Temple's inequality for the transverse-field Ising model on a graph of five sites and eight bonds

The bonds ⟨ij⟩ are 1–2, 1–3, 2–3, 2–4, 2–5, 3–4, 3–5, 4–5. With Pauli matrices, H = Σ J ZᵢZⱼ − Σ h Xᵢ. Enclose the lowest eigenvalue E₀ for
  (a) J = 1; h = 3
  (b) J = 1; h = 4

Bounds on energies and overlaps are rounded outwards (lower ones down, upper ones up). Percentages come from the rounded numbers as printed.

(a) No off-diagonal element is positive, so by Perron–Frobenius some ground state is nonnegative and has every symmetry. Up to the site permutations (2 3) and (4 5), and flipping all spins, the amplitudes (with their weights) are ψ₁ on ↑↑↑↑↑ (2), ψ₂ on ↓↑↑↑↑ (2), ψ₃ on ↑↓↑↑↑ (4), ψ₄ on ↑↑↑↓↑ (4), ψ₅ on ↓↓↑↑↑ (4), ψ₆ on ↓↑↑↓↑ (4), ψ₇ on ↑↓↓↑↑ (2), ψ₈ on ↑↓↑↓↑ (8), ψ₉ on ↑↑↑↓↓ (2). The weight w counts the configurations that share an amplitude. H is symmetric for the squared norm Σ wψ², and ⟨H⟩ = Σ wψ(Hψ)/Σ wψ². On the amplitudes, H acts as
  (Hψ)₁ = 8ψ₁ − 3ψ₂ − 6ψ₃ − 6ψ₄
  (Hψ)₂ = −3ψ₁ + 4ψ₂ − 6ψ₅ − 6ψ₆
  (Hψ)₃ = −3ψ₁ − 3ψ₅ − 3ψ₇ − 6ψ₈
  (Hψ)₄ = −3ψ₁ + 2ψ₄ − 3ψ₆ − 6ψ₈ − 3ψ₉
  (Hψ)₅ = −3ψ₂ − 3ψ₃ − 6ψ₈ − 3ψ₉
  (Hψ)₆ = −3ψ₂ − 3ψ₄ − 2ψ₆ − 3ψ₇ − 6ψ₈
  (Hψ)₇ = −6ψ₃ − 6ψ₆ − 4ψ₇ − 3ψ₉
  (Hψ)₈ = −3ψ₃ − 3ψ₄ − 3ψ₅ − 3ψ₆ − 5ψ₈
  (Hψ)₉ = −6ψ₄ − 6ψ₅ − 3ψ₇

Delete row and column 8. What is left maps (2, 3, 2, 2, 2, 3, 5, 3) to (−17, −24, −27, −20, −24, −36, −59, −39), so none of its levels is below the smallest entry-by-entry ratio of the second vector to the first (Barta). By interlacing, the second level of these equations is at least β = −27/2. Then ⟨(H − E₀)(H − β)⟩ ≥ 0 gives E₀ ≥ ⟨H⟩ − σ²/(β − ⟨H⟩), for a state of variance σ² with ⟨H⟩ < β (Temple), while E₀ ≤ ⟨H⟩.

ψ = (2, 2, 3, 2, 3, 3, 4, 3, 3) has Hψ = (−20, −34, −45, −38, −42, −48, −61, −48, −42), and
  ⟨ψ|ψ⟩ = 8 + 8 + 36 + 16 + 36 + 36 + 32 + 72 + 18 = 262
  ⟨ψ|Hψ⟩ = −80 − 136 − 540 − 304 − 504 − 576 − 488 − 1152 − 252 = −4032
  ⟨Hψ|Hψ⟩ = 800 + 2312 + 8100 + 5776 + 7056 + 9216 + 7442 + 18432 + 3528 = 62662
So ⟨H⟩ = −4032/262 = −2016/131 ≤ −15.3893 and σ² = 62662/262 − (4032/262)² ≈ 2.3370. In terms of the three sums, Temple's bound is (β⟨ψ|Hψ⟩ − ⟨Hψ|Hψ⟩)/(β⟨ψ|ψ⟩ − ⟨ψ|Hψ⟩), so E₀ ≥ [−(27/2)·(−4032) − 62662]/[−(27/2)·262 + 4032] = −1646/99 ≥ −16.6263.

ψ = (4, 5, 7, 6, 7, 8, 10, 8, 7) has Hψ = (−61, −82, −111, −93, −105, −127, −151, −124, −108), and
  ⟨ψ|ψ⟩ = 32 + 50 + 196 + 144 + 196 + 256 + 200 + 512 + 98 = 1684
  ⟨ψ|Hψ⟩ = −488 − 820 − 3108 − 2232 − 2940 − 4064 − 3020 − 7936 − 1512 = −26120
  ⟨Hψ|Hψ⟩ = 7442 + 13448 + 49284 + 34596 + 44100 + 64516 + 45602 + 123008 + 23328 = 405324
So ⟨H⟩ = −26120/1684 = −6530/421 ≤ −15.5106 and σ² = 405324/1684 − (26120/1684)² ≈ 0.1097. Then E₀ ≥ [−(27/2)·(−26120) − 405324]/[−(27/2)·1684 + 26120] ≥ −15.5653. This state's squared overlap with the ground state is at least (β − ⟨H⟩)/(β − E₀) (Eckart), and so by the lower bound at least 0.973.

Hence −15.5653 ≤ E₀ ≤ −15.5106, a gap of 0.48% of the trial energy's depth below the best unsymmetrized configuration (at −4). Numerically (uncertified) E₀ ≈ −15.5169, so the lower bound has 88% of the slack.

(b) Now
  (Hψ)₁ = 8ψ₁ − 4ψ₂ − 8ψ₃ − 8ψ₄
  (Hψ)₂ = −4ψ₁ + 4ψ₂ − 8ψ₅ − 8ψ₆
  (Hψ)₃ = −4ψ₁ − 4ψ₅ − 4ψ₇ − 8ψ₈
  (Hψ)₄ = −4ψ₁ + 2ψ₄ − 4ψ₆ − 8ψ₈ − 4ψ₉
  (Hψ)₅ = −4ψ₂ − 4ψ₃ − 8ψ₈ − 4ψ₉
  (Hψ)₆ = −4ψ₂ − 4ψ₄ − 2ψ₆ − 4ψ₇ − 8ψ₈
  (Hψ)₇ = −8ψ₃ − 8ψ₆ − 4ψ₇ − 4ψ₉
  (Hψ)₈ = −4ψ₃ − 4ψ₄ − 4ψ₅ − 4ψ₆ − 6ψ₈
  (Hψ)₉ = −8ψ₄ − 8ψ₅ − 4ψ₇

Delete row and column 8. What is left maps (2, 3, 2, 2, 2, 3, 4, 3) to (−28, −36, −32, −28, −32, −42, −68, −48), so β = −17.

ψ = (2, 2, 3, 2, 3, 3, 4, 3, 3) has Hψ = (−32, −48, −60, −52, −56, −62, −76, −62, −56), and
  ⟨ψ|ψ⟩ = 8 + 8 + 36 + 16 + 36 + 36 + 32 + 72 + 18 = 262
  ⟨ψ|Hψ⟩ = −128 − 192 − 720 − 416 − 672 − 744 − 608 − 1488 − 336 = −5304
  ⟨Hψ|Hψ⟩ = 2048 + 4608 + 14400 + 10816 + 12544 + 15376 + 11552 + 30752 + 6272 = 108368
So ⟨H⟩ = −5304/262 = −2652/131 ≤ −20.2442 and σ² = 108368/262 − (5304/262)² ≈ 3.7877. Then E₀ ≥ [−17·(−5304) − 108368]/[−17·262 + 5304] = −364/17 ≥ −21.4118.

ψ = (8, 10, 13, 11, 12, 14, 16, 14, 12) has Hψ = (−168, −200, −256, −226, −252, −288, −328, −284, −248), and
  ⟨ψ|ψ⟩ = 128 + 200 + 676 + 484 + 576 + 784 + 512 + 1568 + 288 = 5216
  ⟨ψ|Hψ⟩ = −2688 − 4000 − 13312 − 9944 − 12096 − 16128 − 10496 − 31808 − 5952 = −106424
  ⟨Hψ|Hψ⟩ = 56448 + 80000 + 262144 + 204304 + 254016 + 331776 + 215168 + 645248 + 123008 = 2172112
So ⟨H⟩ = −106424/5216 ≤ −20.4033 and σ² = 2172112/5216 − (106424/5216)² ≈ 0.1348. Then E₀ ≥ [−17·(−106424) − 2172112]/[−17·5216 + 106424] ≥ −20.4430. This state's squared overlap with the ground state is at least 0.988.

Hence −20.4430 ≤ E₀ ≤ −20.4033, a gap of 0.24% of the trial energy's depth below the best unsymmetrized configuration (at −4). Numerically E₀ ≈ −20.4091, so the lower bound has 85% of the slack.